Partition function of an Ising spin glass on a small-world ring

Spins σ = ±1 on sites a to i have H = −ΣJσσ′ over 14 bonds.
J = 1: ab, bc, be, cd, de, di, fg, fh, gh, hi
J = −1: af, ai, bf, ef
Bound ln Z at kT = 2.

Bounds are rounded outwards (lower ones down, upper ones up), and the gaps between them come from the printed numbers.

As a trial state, keep only the tree af, be, bf, cd, de, fh, gh, hi. Correlations multiply along it, with t = tanh(1/2) = 0.4621, so the other bonds' J⟨σσ⟩ are: ab via f, t²; ai via fh, t³; bc via ed, t³; di via ebfh, −t⁵; ef via b, t²; fg via h, t². Gibbs–Bogoliubov adds (3t² + 2t³ − t⁵)/T to 9 ln 2 + 8 ln cosh(1/2), so ln Z ≥ 7.607. Retuning the tree's correlations gives 7.942, with bf moving most, to −0.83.

If a random tree contains each bond with probability ρ, then H is the mean of tree models with couplings J/ρ, and convexity bounds ln Z from above. With the two trees
ab, af, ai, cd, di, ef, fg, hi
ai, bc, be, bf, de, fh, gh, hi
equally likely, ln Z ≤ 9 ln 2 + 6 ln cosh(1) + 2 ln cosh(1/2) ≤ 9.082. Over all 784 spanning trees, ρ is the effective resistance: it runs from 22/49 on bf to 261/392 on bc. That gives 8.999.

Any n sites can hold Σρ ≤ n − 1, and within that limit the best ρ evens out |J|/ρ. The densest part is the whole graph, with Σ|J| = 14 for eight tree bonds. So ln Z ≤ 9 ln 2 + 8 ln cosh(7/8) ≤ 8.975, whatever the signs.

Splitting Z by the relative signs of some spins merges them into one, which feels the sum of their fields. Each line bounds one branch's ln Z with its own best ρ, after any constant ΣJσσ′/T among the merged spins.
b = f: field c + g + h; −1/2 + 8 ln 2 + 2 ln cosh(3/4) + 3 ln cosh(2/3) + 2 ln cosh(1/2) ≤ 6.425
b = −f: field 2a + c + 2e − g − h; 1/2 + 8 ln 2 + 2 ln cosh(1) + 5 ln cosh(9/10) ≤ 8.712
b = f = i: field −a + c + d + g + 2h; −1/2 + 7 ln 2 + 2 ln cosh(1) + 2 ln cosh(3/4) + 2 ln cosh(1/2) ≤ 5.977
b = f = −i: field a + c − d + g; −1/2 + 7 ln 2 + 2 ln cosh(3/4) + 4 ln cosh(1/2) ≤ 5.350
b = −f = i: field a + c + d + 2e − g; 1/2 + 7 ln 2 + 3 ln cosh(1) + 3 ln cosh(1/2) ≤ 7.014
b = −f = −i: field 3a + c − d + 2e − g − 2h; 1/2 + 7 ln 2 + ln cosh(3/2) + 5 ln cosh(1) ≤ 8.377
b = f = i = d: field −a + 2c + e + g + 2h; 6 ln 2 + 3 ln cosh(1) + 2 ln cosh(1/2) ≤ 5.701
b = f = i = −d: field −a − e + g + 2h; −1 + 6 ln 2 + 2 ln cosh(1) + 2 ln cosh(1/2) ≤ 4.267
b = f = −i = d: field a + 2c + e + g; −1 + 6 ln 2 + ln cosh(1) + 4 ln cosh(1/2) ≤ 4.074
b = f = −i = −d: field a − e + g; 6 ln 2 + 4 ln cosh(1/2) ≤ 4.640
b = −f = i = d: field a + 2c + 3e − g; 1 + 6 ln 2 + ln cosh(3/2) + ln cosh(1) + 3 ln cosh(1/2) ≤ 6.809
b = −f = i = −d: field a + e − g; 6 ln 2 + 4 ln cosh(1/2) ≤ 4.640
b = −f = −i = d: field 3a + 2c + 3e − g − 2h; 6 ln 2 + 2 ln cosh(3/2) + 3 ln cosh(1) ≤ 7.172
b = −f = −i = −d: field 3a + e − g − 2h; 1 + 6 ln 2 + ln cosh(3/2) + 2 ln cosh(1) + ln cosh(1/2) ≤ 7.002
The table sums Z over these branches and those of further splits, giving each its own retuned tree for the lower bound. The spins are picked greedily for the upper bound, in an untimed search. Gaps are relative to ln Z − 9 ln 2, which by enumeration is 2.011.
spins merged | ln Z ≥ | ln Z ≤ | gap | time
bf | 8.038 | 8.809 | 38% | 0.09 s
bfi | 8.181 | 8.710 | 26% | 0.1 s
bfid | 8.234 | 8.280 | 2.3% | 0.1 s
bfidg | 8.249 | 8.250 | 0.050% | 0.03 s

Of three rings of 3 bonds, none is frustrated; of three rings of 4 bonds, none is frustrated. Enumeration gives the levels −12 (×2), −10 (×6), −8 (×16), −6 (×24), … and ln Z = 8.249. Bethe's choice ρ = 1 gives 7.920, which the bounds already show to be too low. At other temperatures, without branching, ln Z is bounded as follows.
T | tree ≥ | exact | reweighted ≤
8 | 6.30 | 6.35 | 6.43
4 | 6.56 | 6.72 | 6.99
1 | 13.05 | 13.16 | 14.94
1/2 | 24.74 | 24.75 | 28.71